Closed-form bounds for a C₂₀H₁₄ hydrocarbon with four hexagons in the Hubbard model

The molecule is C₂₀H₁₄, with the SMILES C=Cc1cc2c(C=C)ccc3ccc4cccc1c4c32. Its 20 carbons, numbered in that order, have one π orbital each, and the 23 bonds are 1–2–…–8, 9–10–…–20, 3–18, 5–20, 6–9, 11–20 and 14–19. The Hamiltonian is H = −t Σ hᵢⱼ + U Σ nᵢ↑nᵢ↓, where hᵢⱼ = Σσ (c†ᵢσ cⱼσ + h.c.) hops along a bond. Here t = 1 and U = 2.4, so energies are in units of t.

We bracket E₀, the lowest energy of this finite lattice model with 20 π electrons, from the bond graph and its spectrum. Working figures are rounded, while bounds come from interval arithmetic.

Bounds are rounded outwards (lower ones down, upper ones up), and working figures to the nearest. Gaps and percentages come from the printed bounds.

The graph is bipartite, with the 10 atoms 1, 3, 5, 7, 9, 11, 13, 15, 17 and 19 on one sublattice and 10 on the other, so by Lieb's theorem the ground state has spin 0. Its adjacency matrix A has no zero eigenvalues, and the eigenvalues are ±x, where y = x² solves y¹⁰ − 23y⁹ + 219y⁸ − … + 36 = 0. So x = 2.5733, 2.0917, 1.9450, 1.5881, 1.3140, 1.2623, 1, 0.8438, 0.7373 and 0.3497. Dropping the repulsion gives E₀ ≥ −2Σx ≥ −27.411.

At half filling the repulsion equals 1.2Σ(nᵢ − 1)². Give each atom all of its repulsion and half of each hop. Its d neighbours act as one orbital with hopping √d/2, so that star's lowest energy is 0.6 − √(0.36 + d). With two of degree 1, 10 of degree 2 and eight of degree 3, E₀ ≥ −2×0.5662 − 10×0.9363 − 8×1.2331 = −20.3602.

Langer and Mattis's bound splits H − 12 by spin, into two copies of Tσ + 0.6Σsᵢ(nᵢσ − ½), where Tσ is one spin's hopping and sᵢ = 2nᵢ,−σ − 1 = ±1 is conserved. With s the diagonal matrix of those signs, each is at least −½tr√(A² + 0.36 − 0.6(As + sA)). Changing sign on one sublattice reverses only the last term, so by concavity it can be dropped:
E₀ ≥ 12 − tr√(A² + 0.36) ≈ 12 − 2(2.6423 + 2.1761 + 2.0354 + 1.6977 + 1.4445 + 1.3976 + 1.1662 + 1.0354 + 0.9506 + 0.6945) = −18.4806, and the certified bound is E₀ ≥ −18.481.

For upper bounds, let the two spins fill the negative levels of −A with opposite staggered potentials ±Δ. At Δ = 0.4, with ω = √(x² + Δ²), each eigenvalue ±x contributes −x²/ω to the hopping energy and Δ/ω to the total staggered moment.

x | eigenvalues | ω | x²/ω | Δ/ω
2.5733 | 2 | 2.6042 | 2.5428 | 0.1536
2.0917 | 2 | 2.1296 | 2.0545 | 0.1878
1.9450 | 2 | 1.9857 | 1.9051 | 0.2014
1.5881 | 2 | 1.6377 | 1.5400 | 0.2442
1.3140 | 2 | 1.3735 | 1.2571 | 0.2912
1.2623 | 2 | 1.3242 | 1.2033 | 0.3021
1.0000 | 2 | 1.0770 | 0.9285 | 0.3714
0.8438 | 2 | 0.9338 | 0.7625 | 0.4284
0.7373 | 2 | 0.8388 | 0.6481 | 0.4769
0.3497 | 2 | 0.5313 | 0.2302 | 0.7529

The hopping energy is −26.1442, and the moment per atom is m = 0.34099. Each atom's double occupancy is (1 − mᵢ²)/4, and uneven moments only lower the total, so this spin-density wave's repulsion is at most 12(1 − m²) ≈ 10.6047, and E₀ ≤ −15.539. A self-consistent unrestricted determinant reaches −15.608, with |n↑ − n↓| = 0.62 (1, 8), 0.45 (2, 7), 0.44 (4), 0.40 (10), 0.38 (13, 15), 0.37 (9, 12, 17), 0.34 (3, 6), 0.32 (16), 0.29 (5), 0.27 (11), 0.26 (18), 0.25 (14, 20) and 0.23 (19) on the atoms in brackets.

The free determinant Φ can also be mixed with Σ(nᵢ↑ − ½)(nᵢ↓ − ½)Φ. Φ's bond orders pᵢⱼ = (sign A)ᵢⱼ run from 0.428 on 2–3 to 0.896 on 1–2. Before rounding, they have Σp⁴ = 3.8571 over all pairs and Σp³ = 5.5513 over bonds. By Wick's theorem the new state has norm² v = (20 + 2×3.8571)/16 = 1.7321, and lies (27.4104 + 2×5.5513)/(4v) = 5.5587 above Φ. This two-state mixture has about −15.4104 + 2.77935 − √(2.77935² + 5.76v), and gives E₀ ≤ −16.838.

With the two-state mixture, −18.481 ≤ E₀ ≤ −16.838, a gap of 9.8% of that state's binding energy from separate atoms. The ground state is also a trial state at any other U′, with energy E₀ + (U′ − 2.4)D, where D = Σ⟨nᵢ↑nᵢ↓⟩. Langer and Mattis's bound is −25.065 at U′ = 0.5 and −12.429 at U′ = 5.5, so (−12.429 + 16.838)/3.1 ≤ D ≤ (−16.838 + 25.065)/1.9. The mean double occupancy D/20 therefore lies between 0.071 and 0.217.